The three lowest ¹D° levels of C⁴⁺, with all forces screened at κ = 0.06

Two electrons move in continuous space around a fixed nucleus of charge 6. In atomic units,
H = p₁²/2 + p₂²/2 − 6exp(−0.06r₁)/r₁ − 6exp(−0.06r₂)/r₂ + exp(−0.06r₁₂)/r₁₂.
The ¹D° sector has L = 2, odd parity and symmetry in the positions of 1 and 2. It has no s orbitals, so its continuum starts at E∞, the screened 2p energy of C⁵⁺. Enclose its lowest levels E₁ ≤ E₂ ≤ E₃, relative to the binding energies Bₖ = E∞ − Eₖ, taking the bound on E₄ from a homotopy.

Bounds and the final ranges are rounded outwards (lower ends down, upper ends up), but Ritz values along the path to the nearest. Gaps, shortfalls and margins come from the printed numbers, unless stated otherwise.

The start. Dropping exp(−0.06r₁₂)/r₁₂ leaves H(0), two electrons in −6exp(−0.06r)/r. Counting nodes in interval arithmetic gives −4.148828068 ≤ E∞ ≤ −4.148828067. Every other orbital with l ≥ 1 lies above −1.7, and twice that exceeds E∞, so below E∞ one electron stays in 2p. Screening raises a level by between 0 and 0.36:
orbital | Coulomb | screened ≥ | Coulomb + 0.36
3d | −2.00000 | −1.65823 | −1.64000
4d | −1.12500 | −0.80021 | −0.76500
5d | −0.72000 | −0.41558 | −0.36000
6d | −0.50000 | −0.21860 | −0.14000
7d | −0.36735 | −0.11088 | −0.00735
8d | −0.28125 | −0.05105 | 0.07875
Adding E∞, the lowest ¹D° levels of H(0) are at least −5.8071 (2p3d), −4.9491 (2p4d), −4.5645 (2p5d), −4.3675 (2p6d), −4.2598 (2p7d) and −4.1999 (2p8d).

The homotopy. H(t) = H(0) + t exp(−0.06r₁₂)/r₁₂ increases with t, so a lower bound on a level holds for all later t. Each step picks a t at which level j is still under the known bound ρ on level j + 1, and bounds level j by Temple's inequality, Eⱼ ≥ ⟨H⟩ − σ²/(ρ − ⟨H⟩), for a function of 138 terms with variance σ². It starts from H(0)'s level 5, and rounds each bound down:
t | known | ⟨H(t)⟩ | σ² | new
1 | E₅ ≥ −4.2598 | −4.27910 | 8.99e-7 | E₄ ≥ −4.2792
So the index falls from 5 to 4, and that level's Ritz value at t = 1 is −4.2791.

The lowest Ritz values along the path, in the homotopy's space of 138 terms:
t | E₁ | E₂ | E₃ | E₄
0 | −5.8070 | −4.9490 | −4.5644 | −4.3674
0.25 | −5.6833 | −4.8810 | −4.5246 | −4.3433
0.5 | −5.5626 | −4.8156 | −4.4865 | −4.3206
0.75 | −5.4452 | −4.7527 | −4.4504 | −4.2992
1 | −5.3311 | −4.6924 | −4.4160 | −4.2791

Temple and Lehmann. Take the bound on E₄ as ρ = −4.2792. No level lies between E₃ and ρ, so (H − E₃)(H + 4.2792) ≥ 0. Any ψ with ⟨H⟩ < −4.2792 and variance σ² then gives E₃ ≥ ⟨H⟩ − σ²/(−4.2792 − ⟨H⟩). Temple's bound uses the third Rayleigh–Ritz function, and Lehmann's the function that maximizes the right-hand side, among
ψ = [Aw₂P(Ω) + Aw₁P(Ω − 2)] exp(−3r₁ − 1.3r₂) + Aw₂P(Ω − 2) exp(−4.5r₁ − 4.5r₂) + (1 ↔ 2),
where wⱼ = xⱼ + iyⱼ, A = w₁z₂ − z₁w₂, and each P(n) is any polynomial of degree n in r₁, r₂, r₁₂ (absent for n < 0). The table gives the Ritz upper bound, that function's variance, the two lower bounds, and the gap from Lehmann to Ritz.
Ω | terms | Ritz | σ² | Temple | Lehmann | gap/B₃ | seconds
1 | 4 | −2.06 | 4.06 | – | – | – | 0.1
2 | 12 | −4.307 | 0.152 | −9.8 | −4.70 | 1.5 | 0.4
3 | 28 | −4.400 | 0.0354 | −4.70 | −4.449 | 0.18 | 0.7
4 | 55 | −4.4142 | 0.00658 | −4.463 | −4.4175 | 0.012 | 1
5 | 96 | −4.41585 | 9.58e-4 | −4.4229 | −4.41616 | 0.0012 | 3
6 | 154 | −4.416019 | 9.61e-5 | −4.41673 | −4.416040 | 7.9e-5 | 6
Up to Ω = 1 the Ritz value exceeds −4.2792, so no lower bound is given. Interval arithmetic certifies −4.416040 ≤ E₃ ≤ −4.416019, and the upper bound gives the scale B₃ ≈ 0.2672.

A certificate of 10 terms:
ψ = (1 + 0.15r₁₂ − 0.41r₂² − 0.098r₂r₁₂ + 0.08r₂³ + 0.014r₂²r₁₂) Aw₂ exp(−3r₁ − 1.3r₂) + (−0.12 + 0.037r₂) Aw₁ exp(−3r₁ − 1.3r₂) + (2.2r₂ + 2.2r₁) Aw₂ exp(−4.5r₁ − 4.5r₂) + (1 ↔ 2)
has ⟨H⟩ ≈ −4.3951 and σ² ≈ 0.00654. Subtracting 0.00654/0.1159 gives E₃ ≥ −4.452, which is 0.13 B₃ short of the upper bound. Refitting without each term in turn, with unrounded coefficients, multiplies the shortfall by 6.9, 1.7, 7.8, 1.6, 8.2, 1.5, 1.5, 1.3, 1.5, 1.5.

Where the slack in E₃ is. By quadrature, each range of the larger distance holds these shares of the Ritz function's probability and variance:
max(r₁, r₂) | probability at Ω = 5 | σ² at Ω = 2 | σ² at Ω = 5
below 0.3 | < 0.1% | 3.9% | 32.8%
0.3 to 2 | 5.5% | 72.6% | 43.2%
2 to 7 | 36.8% | 18.5% | 16.9%
7 to 20 | 57.7% | 5.0% | 7.1%
above 20 | < 0.1% | < 0.1% | < 0.1%

Level 2. The lower bound on E₃, rounded down, now serves as ρ = −4.417, with
ψ = [Aw₂P(Ω) + Aw₁P(Ω − 2)] exp(−3r₁ − 1.6r₂) + Aw₂P(Ω − 2) exp(−4.5r₁ − 4.5r₂) + (1 ↔ 2).
Ω | terms | Ritz | σ² | Temple | Lehmann | gap/B₂ | seconds
1 | 4 | −4.606 | 0.0869 | −5.07 | −5.06 | 0.84 | 0.1
2 | 12 | −4.683 | 0.0221 | −4.767 | −4.706 | 0.042 | 0.4
3 | 28 | −4.69189 | 0.00229 | −4.7003 | −4.69283 | 0.0017 | 0.8
4 | 55 | −4.692372 | 1.87e-4 | −4.69306 | −4.692452 | 1.5e-4 | 1
5 | 96 | −4.6923971 | 8.49e-6 | −4.692428 | −4.6924026 | 1.0e-5 | 3
6 | 154 | −4.69239791 | 4.93e-7 | −4.6923998 | −4.69239844 | 9.7e-7 | 6
At Ω = 2, by the unrounded values, Lehmann gives up about 0.0057 in ⟨H⟩ to cut σ² from 0.0221 to 0.00717. So −4.69239844 ≤ E₂ ≤ −4.69239791, and the upper bound gives the scale B₂ ≈ 0.5436.

A certificate of 9 terms:
ψ = (1 − 0.42r₂ + 0.094r₁₂ + 0.072r₂² − 0.0037r₁r₂ − 0.037r₂r₁₂ + 0.0079r₁r₁₂ − 0.038r₂³ − 0.0014r₁r₂r₁₂) Aw₂ exp(−3r₁ − 1.6r₂) + (1 ↔ 2)
has ⟨H⟩ ≈ −4.69047 and σ² ≈ 0.00139. Subtracting 0.00139/0.27347 gives E₂ ≥ −4.6956, which is 0.0059 B₂ short of the upper bound. Refitted without each term in turn, the shortfall grows by factors of 49, 9.1, 4.9, 1.6, 1.0, 4.6, 1.1, 6.2, 1.1.

Uncertified moments of three trial functions for E₂, where a cusp is the mean logarithmic slope of ψ/A at contact:
function | Ritz, Ω = 2 | Lehmann, Ω = 2 | Ritz, Ω = 6
⟨r₁⟩ = ⟨r₂⟩ | 2.320 | 2.218 | 2.480
⟨r₁₂⟩ | 3.936 | 3.744 | 4.246
⟨1/r₁₂⟩ | 0.3083 | 0.3305 | 0.2890
cusp in r₁ (Kato's value: −3) | −3.030 | −3.001 | −3.000

Level 1. The lower bound on E₂, rounded down, now serves as ρ = −4.693, with
ψ = [Aw₂P(Ω) + Aw₁P(Ω − 2)] exp(−3r₁ − 2.2r₂) + Aw₂P(Ω − 2) exp(−4.5r₁ − 4.5r₂) + (1 ↔ 2).
Ω | terms | Ritz | σ² | Temple | Lehmann | gap/B₁ | seconds
0 | 1 | −5.24 | 0.154 | −5.53 | −5.53 | 0.25 | 0.08
1 | 4 | −5.323 | 0.0224 | −5.359 | −5.340 | 0.014 | 0.1
2 | 12 | −5.33080 | 0.00200 | −5.3340 | −5.33152 | 6.1e-4 | 0.5
3 | 28 | −5.331099 | 1.24e-4 | −5.33130 | −5.331152 | 4.5e-5 | 0.8
4 | 55 | −5.33110962 | 6.18e-6 | −5.3311194 | −5.3311159 | 5.3e-6 | 2
5 | 96 | −5.33110987 | 7.98e-7 | −5.3311112 | −5.33111078 | 7.7e-7 | 3
So −5.33111078 ≤ E₁ ≤ −5.33110987, and the upper bound gives the scale B₁ ≈ 1.182.

A certificate of 8 terms:
ψ = (1 + 0.32r₂ + 0.17r₁₂ + 0.027r₁² − 0.019r₁₂² + 0.057r₂³ − 0.031r₁r₂² + 0.028r₁r₂r₁₂) Aw₂ exp(−3r₁ − 2.2r₂) + (1 ↔ 2)
has ⟨H⟩ ≈ −5.330950 and σ² ≈ 4.94e-4. Subtracting 4.94e-4/0.63795 gives E₁ ≥ −5.33173, which is 5.2e-4 B₁ short of the upper bound. Refitted without each term in turn, the shortfall grows by factors of 160, 28, 11, 1.9, 2.0, 13, 2.6, 2.4.

What mattered for E₁. With the space at Ω = 4 restricted in one way at a time, the unrounded bounds lie this far from the unrounded Ritz value at Ω = 5, in units of B₁:
restriction | terms | Ritz above | Lehmann below
full space | 55 | 2.1e-7 | 5.1e-6
without exp(−4.5r₁ − 4.5r₂) | 45 | 5.6e-7 | 6.4e-6
no r₁₂ in P | 27 | 0.0014 | 0.010
even powers of r₁₂ in P | 36 | 6.9e-5 | 0.0018
P linear in r₁₂ | 43 | 8.5e-6 | 1.8e-4
P quadratic in r₁₂ | 51 | 3.9e-7 | 1.2e-5
only the factor Aw₂ | 45 | 4.4e-7 | 6.5e-6

What the starting level buys:
start at t = 0 | steps in t | E₄ ≥ | margin over E₃'s upper bound, in B₃
E₄ ≥ −4.3675 | none | −4.3675 | 0.18
E₅ ≥ −4.2598 | 1 | −4.2792 | 0.51
E₆ ≥ −4.1999 | 1, 1 | −4.2792 | 0.51

What follows. One unit of energy is about 27.211 eV, and the approximate values come from the lower ends. The last 2 columns show how far each lower bound falls short of the best upper one, divided by that level's scale.
k | Bₖ | ≈ Bₖ in eV | H(0) | Lehmann
1 | 1.18228180 to 1.18228272 | 32.2 | 0.40 | 7.7e-7
2 | 0.54356984 to 0.54357038 | 14.8 | 0.47 | 9.7e-7
3 | 0.267190 to 0.267212 | 7.27 | 0.56 | 7.9e-5
The fourth ¹D° level is bound by at most 0.14.